Bazley against Temple for masses 2, 1 and 50 and charges −3/4, −1 and 2

In the 3D continuum (ħ = 1), three particles with masses 2, 1 and 50 and charges −3/4, −1 and 2 have
H = p₁²/4 + p₂²/2 + p₃²/100 + 3/(4r₁₂) − 3/(2r₁₃) − 2/r₂₃.
E is the bottom of the spectrum at zero total momentum.

Final and intermediate bounds are rounded outwards (lower ones down, upper ones up), with the masses around a fixed centre rounded up. Gaps come from the printed bounds.

1. Bazley's projection. Since p₃² = (p₁ + p₂)² = p₁²/3 − p₂²/2 + (3/2)((2/3)p₁ + p₂)², the kinetic energy is at least that of masses 1.98 and 1.02 around a fixed centre. Without 3/(4r₁₂) the ground state is exp(−2.97r₁₃ − 2.04r₂₃), at −2.2275 − 2.04 = −4.2675, and the next level is 1.53 higher. That alone gives E ≥ −4.268. The bare ground state has ⟨r₁₂⟩ = 3/5.94 + 3/4.08 − (3·2.97² + 7·2.97·2.04 + 3·2.04²)/(2·5.01³) ≤ 0.9169, so by Cauchy–Schwarz 3/(4r₁₂) is at least (3/4)/0.9169 times its projector. That lifts this one state and leaves the next level where it is.
E ≥ −4.2675 + min((3/4)/0.9169, 1.53) ≥ −3.450. It also shows that H's second level is at least −2.738.

2. Unscreened exponents. For ψ = exp(−2.88r₁₃ − 1.96r₂₃),
Hψ/ψ = −4.11576 − 0.0024/r₁₃ − 0.0008/r₂₃ + 3/(4r₁₂) − 0.112896·cos θ, with θ the angle at 3.
1/r₁₃ has mean and standard deviation 2.88, and 1/r₂₃ has 1.96; cos θ has mean 0 and variance 1/3. These are independent. Particle 2's cloud has the potential 1/r − (1.96 + 1/r)e^(−3.92r), and ⟨1/r₁₂²⟩ = ∫k dk/((1 + k²/33.1776)(1 + k²/15.3664))².
⟨1/r₁₂⟩ = 2.88·1.96·(2.88² + 3·2.88·1.96 + 1.96²)/4.84³ ≈ 1.447316
⟨1/r₁₂²⟩ = 2·5.6448²·12.136/4.4528² − 8·5.6448⁴·ln(2.88/1.96)/4.4528³ ≈ 3.600882, so Var(1/r₁₂) ≈ 1.5062
⟨1/(r₁₂r₁₃)⟩ = 2.88²·1.96·6.8/4.84² ≈ 4.719101, so their covariance is about 0.55083
⟨1/(r₁₂r₂₃)⟩ = 1.96²·2.88·7.72/4.84² ≈ 3.646122, so their covariance is about 0.80938
⟨cos θ/r₁₂⟩ = 5.6448²/4.84³ ≈ 0.28104
H's mean is −4.11576 − 0.0024·2.88 − 0.0008·1.96 + (3/4)·1.447316, between −3.039 and −3.038, so E ≤ −3.038. Its variance, about (0.0024·2.88)² + (0.0008·1.96)² + 0.112896²/3 + (9/16)·1.5062 − 0.0036·0.55083 − 0.0012·0.80938 − 0.169344·0.28104, is at most 0.8010.
Temple's inequality, mean − variance/(second level − mean), gives E ≥ −3.039 − 0.8010/(3.038 − 2.738) = −5.709.

3. Screened exponents. For ψ = exp(−2.7r₁₃ − 1.6r₂₃),
Hψ/ψ = −3.201 − 0.096/r₁₃ − 0.368/r₂₃ + 3/(4r₁₂) − 0.0864·cos θ.
1/r₁₃ has mean and standard deviation 2.7, and 1/r₂₃ has 1.6.
⟨1/r₁₂⟩ = 2.7·1.6·(2.7² + 3·2.7·1.6 + 1.6²)/4.3³ ≈ 1.239378
⟨1/r₁₂²⟩ = 2·4.32²·9.85/4.73² − 8·4.32⁴·ln(2.7/1.6)/4.73³ ≈ 2.655967, so Var(1/r₁₂) ≈ 1.1199
⟨1/(r₁₂r₁₃)⟩ = 2.7²·1.6·5.9/4.3² ≈ 3.721882, so their covariance is about 0.37556
⟨1/(r₁₂r₂₃)⟩ = 1.6²·2.7·7/4.3² ≈ 2.616766, so their covariance is about 0.63376
⟨cos θ/r₁₂⟩ = 4.32²/4.3³ ≈ 0.23473
H's mean is −3.201 − 0.096·2.7 − 0.368·1.6 + (3/4)·1.239378, between −3.120 and −3.119, so E ≤ −3.119. Its variance, about (0.096·2.7)² + (0.368·1.6)² + 0.0864²/3 + (9/16)·1.1199 − 0.144·0.37556 − 0.552·0.63376 − 0.1296·0.23473, is at most 0.6120.
Temple's inequality gives E ≥ −3.120 − 0.6120/(3.119 − 2.738) ≥ −4.727.

4. Retuned exponents, aimed at Temple's bound. For ψ = exp(−2.78r₁₃ − 1.66r₂₃),
Hψ/ψ = −3.41474 − 0.0544/r₁₃ − 0.3068/r₂₃ + 3/(4r₁₂) − 0.092296·cos θ.
1/r₁₃ has mean and standard deviation 2.78, and 1/r₂₃ has 1.66.
⟨1/r₁₂⟩ = 2.78·1.66·(2.78² + 3·2.78·1.66 + 1.66²)/4.44³ ≈ 1.282678
⟨1/r₁₂²⟩ = 2·4.6148²·10.484/4.9728² − 8·4.6148⁴·ln(2.78/1.66)/4.9728³ ≈ 2.843768, so Var(1/r₁₂) ≈ 1.1985
⟨1/(r₁₂r₁₃)⟩ = 2.78²·1.66·6.1/4.44² ≈ 3.969736, so their covariance is about 0.40389
⟨1/(r₁₂r₂₃)⟩ = 1.66²·2.78·7.22/4.44² ≈ 2.805642, so their covariance is about 0.67640
⟨cos θ/r₁₂⟩ = 4.6148²/4.44³ ≈ 0.24331
H's mean is −3.41474 − 0.0544·2.78 − 0.3068·1.66 + (3/4)·1.282678, between −3.114 and −3.113, so E ≤ −3.113. Its variance, about (0.0544·2.78)² + (0.3068·1.66)² + 0.092296²/3 + (9/16)·1.1985 − 0.0816·0.40389 − 0.4602·0.67640 − 0.138444·0.24331, is at most 0.5814.
Temple's inequality gives E ≥ −3.114 − 0.5814/(3.113 − 2.738) ≥ −4.665.

Result: −3.450 ≤ E ≤ −3.119. Relative to the trial state's total binding, 3.119, the gaps are 36.8% (no repulsion), 10.6% (Bazley), 83.0% (Temple, unscreened exponents), 51.6% (Temple, screened exponents) and 49.6% (Temple, retuned exponents). A large basis gives −3.152 (uncertified), 0.298 above the lower bound and 0.033 below the upper. By Eckart's inequality, the ground state's weight in exp(−2.7r₁₃ − 1.6r₂₃) is at least (3.119 − 2.738)/(3.450 − 2.738) ≥ 0.53.

Second case. Three particles with masses 2, 1 and 50 and charges −1, −1 and 3 have
H = p₁²/4 + p₂²/2 + p₃²/100 + 1/r₁₂ − 3/r₁₃ − 3/r₂₃.

1. Bazley's projection. Since p₃² = (p₁ + p₂)² = p₁²/2 − p₂² + 2((1/2)p₁ + p₂)², the kinetic energy is at least that of masses 1.97 and 1.03 around a fixed centre. Without 1/r₁₂ the ground state is exp(−5.91r₁₃ − 3.09r₂₃), at −8.865 − 4.635 = −27/2, and the next level is 3.47625 higher. That alone gives E ≥ −13.5. The bare ground state has ⟨r₁₂⟩ = 3/11.82 + 3/6.18 − (3·5.91² + 7·5.91·3.09 + 3·3.09²)/(2·9³) ≤ 0.5601, so by Cauchy–Schwarz 1/r₁₂ is at least 1/0.5601 times its projector.
E ≥ −27/2 + min(1/0.5601, 3.47625) ≥ −11.715. It also shows that H's second level is at least −10.024.

2. Unscreened exponents. For ψ = exp(−5.77r₁₃ − 2.94r₂₃),
Hψ/ψ = −13.06439 + 0.0004/r₁₃ − 0.0012/r₂₃ + 1/r₁₂ − 0.339276·cos θ, with θ the angle at 3.
1/r₁₃ has mean and standard deviation 5.77, and 1/r₂₃ has 2.94; cos θ has mean 0 and variance 1/3. These are independent. Particle 2's cloud has the potential 1/r − (2.94 + 1/r)e^(−5.88r), and ⟨1/r₁₂²⟩ = ∫k dk/((1 + k²/133.1716)(1 + k²/34.5744))².
⟨1/r₁₂⟩ = 5.77·2.94·(5.77² + 3·5.77·2.94 + 2.94²)/8.71³ ≈ 2.383127
⟨1/r₁₂²⟩ = 2·16.9638²·41.9365/24.6493² − 8·16.9638⁴·ln(5.77/2.94)/24.6493³ ≈ 9.898386, so Var(1/r₁₂) ≈ 4.2191
⟨1/(r₁₂r₁₃)⟩ = 5.77²·2.94·11.65/8.71² ≈ 15.03102, so their covariance is about 1.2804
⟨1/(r₁₂r₂₃)⟩ = 2.94²·5.77·14.48/8.71² ≈ 9.519250, so their covariance is about 2.5129
⟨cos θ/r₁₂⟩ = 16.9638²/8.71³ ≈ 0.43550
H's mean is −13.06439 + 0.0004·5.77 − 0.0012·2.94 + 2.383127, between −10.683 and −10.682, so E ≤ −10.682. Its variance, about (0.0004·5.77)² + (0.0012·2.94)² + 0.339276²/3 + 4.2191 + 0.0008·1.2804 − 0.0024·2.5129 − 0.678552·0.43550, is at most 3.957.
Temple's inequality, mean − variance/(second level − mean), gives E ≥ −10.683 − 3.957/(10.682 − 10.024) ≥ −16.697.

3. Screened exponents. For ψ = exp(−5.6r₁₃ − 2.3r₂₃),
Hψ/ψ = −10.8515 − 0.088/r₁₃ − 0.654/r₂₃ + 1/r₁₂ − 0.2576·cos θ.
1/r₁₃ has mean and standard deviation 5.6, and 1/r₂₃ has 2.3.
⟨1/r₁₂⟩ = 5.6·2.3·(5.6² + 3·5.6·2.3 + 2.3²)/7.9³ ≈ 1.9668529
⟨1/r₁₂²⟩ = 2·12.88²·36.65/26.07² − 8·12.88⁴·ln(5.6/2.3)/26.07³ ≈ 6.8344402, so Var(1/r₁₂) ≈ 2.9659
⟨1/(r₁₂r₁₃)⟩ = 5.6²·2.3·10.2/7.9² ≈ 11.788265, so their covariance is about 0.77389
⟨1/(r₁₂r₂₃)⟩ = 2.3²·5.6·13.5/7.9² ≈ 6.4080115, so their covariance is about 1.8842
⟨cos θ/r₁₂⟩ = 12.88²/7.9³ ≈ 0.33647
H's mean is −10.8515 − 0.088·5.6 − 0.654·2.3 + 1.9668529, between −10.882 and −10.881, so E ≤ −10.881. Its variance, about (0.088·5.6)² + (0.654·2.3)² + 0.2576²/3 + 2.9659 − 0.176·0.77389 − 1.308·1.8842 − 0.5152·0.33647, is at most 2.720.
Temple's inequality gives E ≥ −10.882 − 2.720/(10.881 − 10.024) ≥ −14.056.

4. Retuned exponents, aimed at Temple's bound. For ψ = exp(−5.7r₁₃ − 2.4r₂₃),
Hψ/ψ = −11.385 − 0.036/r₁₃ − 0.552/r₂₃ + 1/r₁₂ − 0.2736·cos θ.
1/r₁₃ has mean and standard deviation 5.7, and 1/r₂₃ has 2.4.
⟨1/r₁₂⟩ = 5.7·2.4·(5.7² + 3·5.7·2.4 + 2.4²)/8.1³ ≈ 2.041030
⟨1/r₁₂²⟩ = 2·13.68²·38.25/26.73² − 8·13.68⁴·ln(5.7/2.4)/26.73³ ≈ 7.347411, so Var(1/r₁₂) ≈ 3.1816
⟨1/(r₁₂r₁₃)⟩ = 5.7²·2.4·10.5/8.1² ≈ 12.47901, so their covariance is about 0.84514
⟨1/(r₁₂r₂₃)⟩ = 2.4²·5.7·13.8/8.1² ≈ 6.905679, so their covariance is about 2.0072
⟨cos θ/r₁₂⟩ = 13.68²/8.1³ ≈ 0.35214
H's mean is −11.385 − 0.036·5.7 − 0.552·2.4 + 2.041030, between −10.874 and −10.873, so E ≤ −10.873. Its variance, about (0.036·5.7)² + (0.552·2.4)² + 0.2736²/3 + 3.1816 − 0.072·0.84514 − 1.104·2.0072 − 0.5472·0.35214, is at most 2.535.
Temple's inequality gives E ≥ −10.874 − 2.535/(10.873 − 10.024) ≥ −13.860.

Result: −11.715 ≤ E ≤ −10.881. Relative to the trial state's total binding, 10.881, the gaps are 24.1% (no repulsion), 7.7% (Bazley), 53.5% (Temple, unscreened exponents), 29.2% (Temple, screened exponents) and 27.4% (Temple, retuned exponents). A large basis gives −10.921 (uncertified). By Eckart's inequality, the ground state's weight in exp(−5.6r₁₃ − 2.3r₂₃) is at least (10.881 − 10.024)/(11.715 − 10.024) ≥ 0.50.